Ground-state bootstrap of a soft mode with three components

On the whole of ℝ³, with ħ = 1, H = ½(p_x² + p_y² + p_z²) + V and
  V = (x² + y² + z²) + 0.5(x² + y² + z²)² − 0.5(x²y² + x²z² + y²z²) + 0.5(x + y + z) + 2x.
Bound the ground energy E₀ on both sides.

Bounds, including derived ones, are rounded outwards (lower ones down, upper ones up). Widths, growth factors and percentages come from the printed numbers, and keep two significant digits.

Expanded, V = 0.5x⁴ + 0.5x²y² + 0.5x²z² + 0.5y⁴ + 0.5y²z² + 0.5z⁴ + x² + y² + z² + 2.5x + 0.5y + 0.5z. The ground state is invariant under (y, z) → (z, y). The partial derivatives of V are
  V_x = 2x³ + xy² + xz² + 2x + 2.5
  V_y = x²y + 2y³ + yz² + 2y + 0.5
  V_z = x²z + y²z + 2z³ + 2z + 0.5
Stationarity, ⟨[H, O]⟩ = 0, gives
  O = xp_x: ⟨p_x²⟩ = 2⟨x⁴⟩ + ⟨x²y²⟩ + ⟨x²z²⟩ + 2⟨x²⟩ + 2.5⟨x⟩
  O = yp_y: ⟨p_y²⟩ = ⟨x²y²⟩ + 2⟨y⁴⟩ + ⟨y²z²⟩ + 2⟨y²⟩ + 0.5⟨y⟩
  O = p_x: 2⟨x³⟩ + ⟨xy²⟩ + ⟨xz²⟩ + 2⟨x⟩ + 2.5 = 0
  O = p_y: ⟨x²y⟩ + 2⟨y³⟩ + ⟨yz²⟩ + 2⟨y⟩ + 0.5 = 0
  O = xp_y − yp_x: −⟨x³y⟩ + ⟨xy³⟩ + 0.5⟨x⟩ − 2.5⟨y⟩ = 0
So E₀ = ⟨ε⟩, with ε = 1.5x⁴ + 1.5x²y² + 1.5x²z² + 1.5y⁴ + 1.5y²z² + 1.5z⁴ + 2x² + 2y² + 2z² + 3.75x + 0.75y + 0.75z.

Every state has ⟨O†O⟩ ≥ 0, and the ground state also has ⟨O†[H, O]⟩ ≥ 0, as O cannot lower its energy. For O = ∂_x + W, with a polynomial W, these are ⟨P⟩ ≥ 0 and ⟨N⟩ ≥ 0, where
  P = xV_x + W² − W_x, N = ½V_xx − 2WV_x + 0.5|∇W|², and likewise in the other variables.

From below:
  O = ∂_x + 1.3 + 1.6x − 0.03y − 0.03z − 0.5x² − 0.25y² − 0.25z²: P₁ = 2.25x⁴ + 1.25x²y² + 1.25x²z² + 0.0625y⁴ + 0.125y²z² + 0.0625z⁴ − 1.6x³ + 0.03x²y + 0.03x²z − 0.8xy² − 0.8xz² + 0.015y³ + 0.015y²z + 0.015yz² + 0.015z³ + 3.26x² − 0.096xy − 0.096xz − 0.6491y² + 0.0018yz − 0.6491z² + 7.66x − 0.078y − 0.078z + 0.09
  O = ∂_y + 0.27 − 0.03x + 1.8y − 0.01z − 0.05x² − 0.12y² − 0.06z²: P₂ = 0.0025x⁴ + 1.012x²y² + 0.006x²z² + 2.0144y⁴ + 1.0144y²z² + 0.0036z⁴ + 0.003x³ − 0.18x²y + 0.001x²z + 0.0072xy² + 0.0036xz² − 0.432y³ + 0.0024y²z − 0.216yz² + 0.0012z³ − 0.0261x² − 0.108xy + 0.0006xz + 5.1752y² − 0.036yz − 0.0323z² − 0.0162x + 1.712y − 0.0054z − 1.7271
  O = ∂_z + 0.27 − 0.03x − 0.01y + 1.8z − 0.05x² − 0.06y² − 0.12z²: P₃ = 0.0025x⁴ + 0.006x²y² + 1.012x²z² + 0.0036y⁴ + 1.0144y²z² + 2.0144z⁴ + 0.003x³ + 0.001x²y − 0.18x²z + 0.0036xy² + 0.0072xz² + 0.0012y³ − 0.216y²z + 0.0024yz² − 0.432z³ − 0.0261x² + 0.0006xy − 0.108xz − 0.0323y² − 0.036yz + 5.1752z² − 0.0162x − 0.0054y + 1.712z − 1.7271
  ε − 0.5P₁ − 0.5P₂ − 0.5P₃ = 0.3725x⁴ + 0.366x²y² + 0.366x²z² + 0.45975y⁴ + 0.4231y²z² + 0.45975z⁴ + 0.797x³ + 0.0745x²y + 0.0745x²z + 0.3946xy² + 0.3946xz² + 0.2079y³ + 0.0993y²z + 0.0993yz² + 0.2079z³ + 0.3961x² + 0.1017xy + 0.1017xz − 0.2469y² + 0.0351yz − 0.2469z² − 0.0638x − 0.0643y − 0.0643z + 1.6821
This equals 1.61 + vᵀGv, where the positive pivots of G's Gaussian elimination show that it is a sum of squares:
  v = (z², y², x², z, y, x, 1), G = [0.45975, 0.21155, 0.183, 0.10395, 0.04965, 0.1973, −0.14; 0.21155, 0.45975, 0.183, 0.04965, 0.10395, 0.1973, −0.14; 0.183, 0.183, 0.3725, 0.03725, 0.03725, 0.3985, −0.033; 0.10395, 0.04965, 0.03725, 0.0331, 0.01755, 0.05085, −0.03215; 0.04965, 0.10395, 0.03725, 0.01755, 0.0331, 0.05085, −0.03215; 0.1973, 0.1973, 0.3985, 0.05085, 0.05085, 0.4621, −0.0319; −0.14, −0.14, −0.033, −0.03215, −0.03215, −0.0319, 0.0721], pivots ≈ 0.46, 0.36, 0.27, 0.0095, 0.0059, 0.021, 0.0062
Hence E₀ ≥ 1.61.

From above:
  O = ∂_x + 2.5x: N₄ = −10x⁴ − 5x²y² − 5x²z² − 7x² + 0.5y² + 0.5z² − 12.5x + 4.125
  O = ∂_y + 2.2y: N₅ = −4.4x²y² − 8.8y⁴ − 4.4y²z² + 0.5x² − 5.8y² + 0.5z² − 2.2y + 3.42
  O = ∂_z + 2.2z: N₆ = −4.4x²z² − 4.4y²z² − 8.8z⁴ + 0.5x² + 0.5y² − 5.8z² − 2.2z + 3.42
  −ε − 0.22N₄ − 0.24N₅ − 0.24N₆ + 0.32V_x + 0.06V_y + 0.06V_z = 0.7x⁴ + 0.656x²y² + 0.656x²z² + 0.612y⁴ + 0.612y²z² + 0.612z⁴ + 0.64x³ + 0.06x²y + 0.06x²z + 0.32xy² + 0.32xz² + 0.12y³ + 0.06y²z + 0.06yz² + 0.12z³ − 0.7x² − 0.838y² − 0.838z² − 0.36x − 0.102y − 0.102z − 1.6891
This equals −2.16 + vᵀGv:
  v = (z², y², x², z, y, x, 1), G = [0.612, 0.306, 0.328, 0.06, 0.03, 0.16, −0.43; 0.306, 0.612, 0.328, 0.03, 0.06, 0.16, −0.43; 0.328, 0.328, 0.7, 0.03, 0.03, 0.32, −0.45; 0.06, 0.03, 0.03, 0.022, 0, 0, −0.051; 0.03, 0.06, 0.03, 0, 0.022, 0, −0.051; 0.16, 0.16, 0.32, 0, 0, 0.2, −0.18; −0.43, −0.43, −0.45, −0.051, −0.051, −0.18, 0.4709], pivots ≈ 0.61, 0.46, 0.47, 0.016, 0.016, 0.020, 0.0039
Hence E₀ ≤ 2.16.

Give weight 1 to x, y and z and weight 2 to each momentum. Both conditions, for all O up to a total weight, and stationarity, for products of two such O, form a semidefinite program in the moments. Its least and greatest ⟨H⟩ bound E₀, and its duals are checked exactly. The width between the bounds is relative to the zero-point energy, E₀ − min V ≈ 3.05.

constraints | free moments | lower | upper | width | seconds
⟨V⟩ with position moments only | 21 | −1.2509 | none | — | 0.02
weight 2, without ⟨O†[H, O]⟩ ≥ 0 | 18 | 1.64 | none | — | 0.03
weight 2 (13 operators) | 28 | 1.64 | 2.07 | 0.14 | 0.04
weight 3 (32 operators) | 78 | 1.8021 | 1.8113 | 0.0030 | 0.3
weight 4 (71 operators) | 149 | 1.8033798 | 1.803437 | 1.9×10⁻⁵ | 4
weight 5 (140 operators) | 297 | 1.80338305 | 1.80338307 | 6.6×10⁻⁹ | 56

Trial states give E₀ ≤ 1.8065 (Hartree product) and E₀ ≤ 1.80338306 (24 oscillator states a variable). The bootstrap's upper bound passes the first at weight 4.

With constraints left out at weight 3, each bound's distance from the opposite end of the best interval, [1.80338305, 1.80338306], grows by the factor in brackets:

restriction | lower | upper
no O above weight 2 mixes three variables | 1.8021 (×1.0) | 1.8114 (×1.0)
⟨O†O⟩ only without momenta | 0.61 (×930) | 1.95 (×19)
⟨O†O⟩ only to weight 2 | 1.64 (×130) | 2.04 (×30)
no O of weight 3 acts on x | 1.760 (×34) | 1.900 (×12)
no O of weight 3 acts on y or z | 1.68 (×96) | 1.99 (×24)

The same constraints bound other means. The further columns are uncertified.

mean of | certified at weight 3 | a loose optimum at weight 2, without ⟨O†[H, O]⟩ ≥ 0 | Hartree product state
x | [−0.5710, −0.5693] | −0.55 | −0.57
y | [−0.1211, −0.1192] | −0.11 | −0.12
x² | [0.5398, 0.5420] | 0.53 | 0.54
y² | [0.2561, 0.2583] | 0.28 | 0.26
xy | [0.0652, 0.0669] | 0.059 | 0.068
yz | [0.0128, 0.0150] | 0.012 | 0.014
x⁴ | [0.6248, 0.6298] | 0.56 | 0.62
p_x² | [1.1764, 1.1812] | 1.10 | 1.18

O = y − z + 0.05xy − 0.05xz + 0.04y² − 0.04z² − 0.01x²y + 0.01x²z has zero mean, ⟨O[H, O]⟩ ≤ 0.9183 and ⟨O²⟩ ≥ 0.4451, so E₁ − E₀ ≤ 2.064 (diagonalization gives 2.044). A Gaussian with variances 0.21, 0.24 and 0.24, centred at (−0.57, −0.12, −0.12), gives E₀ ≤ 1.8215, above the best upper bound by 0.59% of the zero-point energy. The harmonic approximation min V + ½Σω, with min V ≈ −1.251 and ω ≈ 1.66, 1.69, 2.38, gives 1.614, which is provably too low.